A dilute three-dimensional Bose gas with two repulsive steps

Spinless bosons fill space, with ħ = mass = 1 and a pair potential v(r) that is 100 up to r = 0.7, 36 up to r = 1 and 0 beyond. We bound the ground-state energy per particle, e, in the thermodynamic limit, at the densities n = 0.00001, n = 0.000002, n = 10⁻¹⁰ and n = 5×10⁻¹⁹.

Bounds on e are rounded outwards (lower ones down, upper ones up), and the gaps between them come from the printed numbers. Each k² is rounded down.

Solve ∇²f = vf outwards, with sinh(κr)/r and cosh(κr)/r, κ = √v: κ = 10 gives f′/f = 8.571 at r = 0.7 and κ = 6 gives f′/f = 5.0825 at r = 1. Matching 1 − a/r gives the scattering length a = 5.0825/6.0825 = 0.83559. Energies marked * are in units of the dilute limit, 2πna. The mean field would give e* ≤ 23.119.

Dyson's lemma. If −∇²f + vf = k²f has f > 0 and f′ ≥ 0 up to R, then integrating along rays in the other particles' Voronoi cells gives H ≥ k²X/2, where X counts the particles with a neighbour within R. The others form a packing, so their share is at most √2/(nR³) (Hales), and e ≥ k²(1 − share)/2.

From above, take such an f with f′(b) just above 0, scaled to 1 from b on. Its product over pairs has e = (n/2)∫g(v − ½∇²ln f) (Jackson–Feenberg). The bracket is nonnegative, and as f ≤ 1 the pair distribution obeys g ≤ f²/(1 − h)², with h = n∫(1 − f²). So e ≤ e₂/(1 − h)², where e₂ = (n/2)∫(f′² + vf²).

Quantity | n = 0.00001 | n = 0.000002 | n = 10⁻¹⁰ | n = 5×10⁻¹⁹
na³ | 5.83×10⁻⁶ | 1.17×10⁻⁶ | 5.83×10⁻¹¹ | 2.92×10⁻¹⁹
R | 66 | 120 | 3200 | 1.9×10⁶
k² | 0.00000892 | 0.00000146 | 7.65×10⁻¹¹ | 3.65×10⁻¹⁹
packed share | 0.492 | 0.409 | 0.4316 | 0.412
e* ≥ | 0.0431 | 0.0410 | 0.0414 | 0.0408
b | 20 | 40 | 1000 | 600000
h | 0.00859 | 0.00680 | 0.000210 | 3.78×10⁻⁷
e₂* | 1.05236 | 1.0256 | 1.0010 | 1.0000
e* ≤ | 1.0707 | 1.0397 | 1.0015 | 1.0001

Cells (Lieb–Yngvason). In Neumann cells of side ℓ, keep a share η of the kinetic energy, with gap Δ = ηπ²/(2ℓ²), and turn the rest into UX, with U = (1 − η)k²/2. In the constant state |0⟩ of p particles, let q be the chance that a pair is within R, and q₀ ≤ 1 its value without walls. Then ⟨X⟩ ≥ x = p(q/q₀)(1 − (1 − q₀)^(p−1)), and counting pairs gives ⟨X²⟩/⟨X⟩ ≤ w = min(p, p(p − 1)q[2 + (p − 2)(4q₀ + (p − 3)q)]/x). Since X ≥ X|0⟩⟨0|X/⟨X⟩, the cell's energy Eₚ is at least the smaller root of E² − (Δ + Uw)E + ΔUx, and E₁ = 0. If Eₚ ≥ μp − c up to a p at which Eₚ ≥ μp, superadditivity extends that to all p, and e ≥ μ − c/(nℓ³). The tables show a few p, and their x, w and Eₚ* use unrounded inputs.

n = 0.00001: ℓ = 59, R = 25, k² = 0.00017 and η = 0.26 give Δ* = 7.02, U* = 1.20 and q = 0.1877. Take μ* = 0.3486.
p | 2 | 4 | 6
x | 0.3753 | 1.610 | 3.014
w | 2.000 | 4.000 | 6.000
Eₚ* | 0.3481 | 1.287 | 2.093
Eₚ* − μ*p | −0.3491 | −0.1074 | 0.0014
The worst of all p ≤ 6 is p = 2, so e* ≥ 0.3486 − 0.3491/2.05379, which certifies 0.178.

n = 0.000002: ℓ = 110, R = 37, k² = 0.0000515 and η = 0.34 give Δ* = 13.2, U* = 1.62 and q = 0.1057. Take μ* = 0.4495.
p | 2 | 3 | 7 | 10
x | 0.2115 | 0.5838 | 3.005 | 5.243
w | 2.000 | 2.866 | 7.000 | 10.00
Eₚ* | 0.2796 | 0.7291 | 2.980 | 4.503
Eₚ* − μ*p | −0.6194 | −0.6194 | −0.1665 | 0.008
The worst of all p ≤ 10 is p = 3, so e* ≥ 0.4495 − 0.6194/2.662, which certifies 0.216.

n = 10⁻¹⁰: ℓ = 4600, R = 690, k² = 7.64×10⁻⁹ and η = 0.18 give Δ* = 80.0, U* = 5.97 and q = 0.01187. Take μ* = 0.9619.
p | 2 | 4 | 9 | 18 | 27
x | 0.02374 | 0.1404 | 0.8136 | 3.249 | 7.015
w | 2.000 | 2.167 | 3.041 | 6.432 | 12.52
Eₚ* | 0.1234 | 0.7270 | 4.130 | 15.00 | 26.02
Eₚ* − μ*p | −1.8004 | −3.1206 | −4.5271 | −2.3142 | 0.0487
The worst of all p ≤ 27 is p = 9, so e* ≥ 0.9619 − 4.5271/9.7336, which certifies 0.496.

n = 5×10⁻¹⁹: ℓ = 5.7×10⁶, R = 240000, k² = 1.81×10⁻¹⁶ and η = 0.035 give Δ* = 2030, U* = 33.3 and q = 0.0002981. Take μ* = 1.714.
p | 2 | 46 | 92 | 237 | 382
x | 0.0005962 | 0.6128 | 2.461 | 16.07 | 40.90
w | 2.000 | 2.637 | 4.564 | 19.38 | 48.16
Eₚ* | 0.01920 | 19.72 | 79.02 | 498.8 | 1083
Eₚ* − μ*p | −3.4088 | −59.124 | −78.668 | 92.582 | 428.252
The worst of all p ≤ 382 is p = 92, so e* ≥ 1.714 − 78.668/92.5965, which certifies 0.864.

Result | n = 0.00001 | n = 0.000002 | n = 10⁻¹⁰ | n = 5×10⁻¹⁹
e* ≥, cells reoptimized for Temple's Ux(Δ − Uw)/(Δ − Ux) | 0.158 | 0.185 | 0.477 | 0.862
best gap/upper bound | 83% | 79% | 50% | 14%